Contact forces on a line: energy bounds for AAB, AAC and AABC with masses 1 : 2 : 3

Particles on a continuous line, at zero total momentum, have H = Σpᵢ²/2mᵢ − Σgᵢⱼ δ(xᵢ − xⱼ), with ħ = 1, masses m_A = 1, m_B = 2 and m_C = 3, and couplings g_AA = 3, g_AB = 3, g_AC = 2 and g_BC = 4. Like particles are bosons. Bound the bottom E of the spectrum of AAB, AAC and AABC, and test its stability.

Bounds given as decimals are rounded outwards (lower ones down, upper ones up), and decimal values of ε down. Percentages come from the printed numbers.

Pairs. If the kinetic energy is shared out as Σaᵢⱼpᵢⱼ², with pᵢⱼ conjugate to xᵢ − xⱼ, each attractive pair contributes at least −g²/4a. With μ the reduced mass, the naive a = 1/[2μ(N − 1)], for N particles, drops the pairs' overall motion, and Hall and Post's a = (mᵢ + mⱼ)/(2μΣm) does not. Their optimized version also mixes spectators' momenta into each pᵢⱼ (particles are numbered alphabetically). Percentages are gaps to the best upper bound, relative to its size.
For AAB, the attractive pairs AA and AB get a = (1/2, 3/8) and E ≥ −9/2 + 2 × (−6) = −33/2 (50%), or a = (1/2, 9/16) and E ≥ −9/2 + 2 × (−4) = −25/2 (14%). With p₁₂ = (p₁ − p₂)/2 and p₁₃ = (p₁ − p₃)/2 − (1/8)p₂, the shares can be a = (0.5867, 0.5289), rounded down, and E ≥ −12.35 (12%).
For AAC, the attractive pairs AA and AC get a = (1/2, 1/3) and E ≥ −9/2 + 2 × (−3) = −21/2 (49%), or a = (2/5, 8/15) and E ≥ −45/8 + 2 × (−15/8) = −75/8 (33%). With p₁₂ = (p₁ − p₂)/2 and p₁₃ = (p₁ − p₃)/2 − (1/10)p₂, the shares can be a = (0.69387, 0.42517), rounded down, and E ≥ −7.947 (13%).
For AABC, the attractive pairs AA, AB, AC and BC get a = (1/3, 1/4, 2/9, 5/36) and E ≥ −27/4 + 2 × (−9) + 2 × (−9/2) − 144/5 = −1251/20 (96%), or a = (2/7, 9/28, 8/21, 25/84) and E ≥ −63/8 + 2 × (−7) + 2 × (−21/8) − 336/25 ≥ −40.57 (27%). With p₁₂ = (p₁ − p₂)/2, p₁₃ = (p₁ − p₃)/2 − (11/62)p₂ − (1/4)p₄, p₁₄ = (p₁ − p₄)/2 − (23/122)p₂ − (16/61)p₃ and p₃₄ = (p₃ − p₄)/2 − (1/60)(p₁ + p₂), the shares can be a = (0.4280, 0.3686, 0.2463, 0.3427), rounded down, and E ≥ −37.26 (17%).

Orderings. Cut space into the orderings of the particles, and split each contact's g into shares y and y′ for the two orderings that meet there. In one ordering, give the particles numbers u that step up by y from left to right. Completing the squares |∂ᵢΨ + 2mᵢuᵢΨ|², with Σmu shifted to 0, absorbs those shares and leaves the energy ε = −2[Σmu² − (Σmu)²/Σm], so E ≥ min ε. One choice is y = g/2. Another is Barta's, 2mᵢuᵢ = −∂ᵢ ln ψ for ψ = exp(−Σκᵢⱼ|xᵢ − xⱼ|) with κ = μg, and then ε is ψ's local energy. Mirror images are counted together.
For AAB, κ = 3/2 (AA) and 2 (AB).
ordering | ε for y = g/2 | 2mu from ψ | its ε
AAB | −99/8 | −7/2, −1/2, 4 | −41/4
ABA | −9 | −7/2, 0, 7/2 | −49/4
Halving is limited by AAB, where u = (0, 3/2, 3) and E ≥ −2[81/4 − (15/2)²/4] = −99/8 (13%). Barta's choice is limited by ABA, and gives E ≥ −49/4 (11%).
For AAC, κ = 3/2 (AA) and 3/2 (AC).
ordering | ε for y = g/2 | 2mu from ψ | its ε
AAC | −48/5 | −3, 0, 3 | −6
ACA | −4 | −3, 0, 3 | −9
Halving is limited by AAC, where u = (0, 3/2, 5/2) and E ≥ −2[21 − 9²/5] = −48/5 (36%). Barta's choice is limited by ACA, and gives E ≥ −9 (28%).
For AABC, κ = 3/2 (AA), 2 (AB), 3/2 (AC) and 24/5 (BC).
ordering | ε for y = g/2 | 2mu from ψ | its ε
AABC | −321/7 | −5, −2, −4/5, 39/5 | −124/5
AACB | −213/7 | −5, −2, −9/5, 44/5 | −172/5
ABAC | −213/7 | −5, −24/5, 2, 39/5 | −152/5
ABCA | −213/7 | −5, −24/5, 24/5, 5 | −173/5
ACAB | −153/7 | −5, −24/5, 1, 44/5 | −181/5
BAAC | −285/7 | −44/5, −1, 2, 39/5 | −32
Halving is limited by AABC, where u = (0, 3/2, 3, 5) and E ≥ −2[381/4 − (45/2)²/7] = −321/7 (43%). Barta's choice is limited by ACAB, and gives E ≥ −181/5 (13%).

Best shares. Maximizing min ε, with y + y′ ≥ g at each contact, is a convex problem, whose solution is rounded here. The last column compares its multipliers with the orderings' probabilities in the best one-term trial state, each rounded so that they add up to 1. For AAB:
ordering | y | ε | probability
AAB | 1.5, 1.342 | −11.01 | 0.613 / 0.631
ABA | 1.658, 1.658 | −11.00 | 0.387 / 0.369
So E ≥ −11.01, and with six decimals in y, E ≥ −11.001 (0.12%, 0.05 s).
For AAC:
ordering | y | ε | probability
AAC | 1.5, 0.67 | −7.090 | 0.610 / 0.652
ACA | 1.33, 1.33 | −7.076 | 0.390 / 0.348
So E ≥ −7.090, and with six decimals in y, E ≥ −7.084 (0.61%, <0.01 s).
For AABC:
ordering | y | ε | probability
AABC | 1.5, 0.99, 1.76 | −32.03 | 0.175 / 0.195
AACB | 1.5, 0.85, 2.24 | −32.10 | 0.193 / 0.188
ABAC | 1.44, 2.01, 0.55 | −32.11 | 0.141 / 0.147
ABCA | 1.29, 2, 1.45 | −32.11 | 0.256 / 0.243
ACAB | 1.54, 1.15, 1.71 | −31.99 | 0.150 / 0.142
BAAC | 1.56, 1.5, 0.46 | −32.10 | 0.085 / 0.085
So E ≥ −32.11, and with six decimals in y, E ≥ −32.071 (0.29%, 0.04 s).

Upper bounds. The state exp(−Σ c × gap between neighbours) is continuous if each rate c depends only on the two groups that the gap separates, and an ordering then has weight Π1/c, as does its mirror image.
For AAB, ψ has c = 7/2 (A|AB) and 4 (B|AA), and the weighted mean of its ε gives E ≤ −483/44. Rates (3.5, 4.1) give −10.984, and a sum of six such terms gives −10.988 (0.2 s).
For AAC, ψ has c = 3 (A|AC) and 3 (C|AA), and the weighted mean of its ε gives E ≤ −7. Rates (3, 3.2) give −7.026, and a sum of six such terms gives −7.041 (0.2 s).
For AABC, ψ has c = 5 (A|ABC), 44/5 (B|AAC), 39/5 (C|AAB), 7 (AA|BC) and 49/5 (AB|AC), and the weighted mean of its ε gives E ≤ −31.86. Rates (5, 8.6, 8.3, 7.3, 9.7) give −31.947, and a sum of six such terms gives −31.977 (1.1 s).

Result. The same method bounds the fragments, whose energies are the break-up thresholds. For AAB, −11.001 ≤ E ≤ −10.988. The thresholds obey E(AB) ≥ −3 and E(AA) ≥ −9/4, so AAB is stable by at least 7.9. For AAC, −7.084 ≤ E ≤ −7.041. The thresholds obey E(AA) ≥ −9/4 and E(AC) ≥ −3/2, so AAC is stable by at least 4.7. For AABC, −32.071 ≤ E ≤ −31.977. The thresholds obey E(ABC) ≥ −17.355, E(BC) + E(AA) ≥ −11.850, E(AAB) ≥ −11.001 and E(AAC) ≥ −7.084, and the rest are no lower than the last, so AABC is stable by at least 14.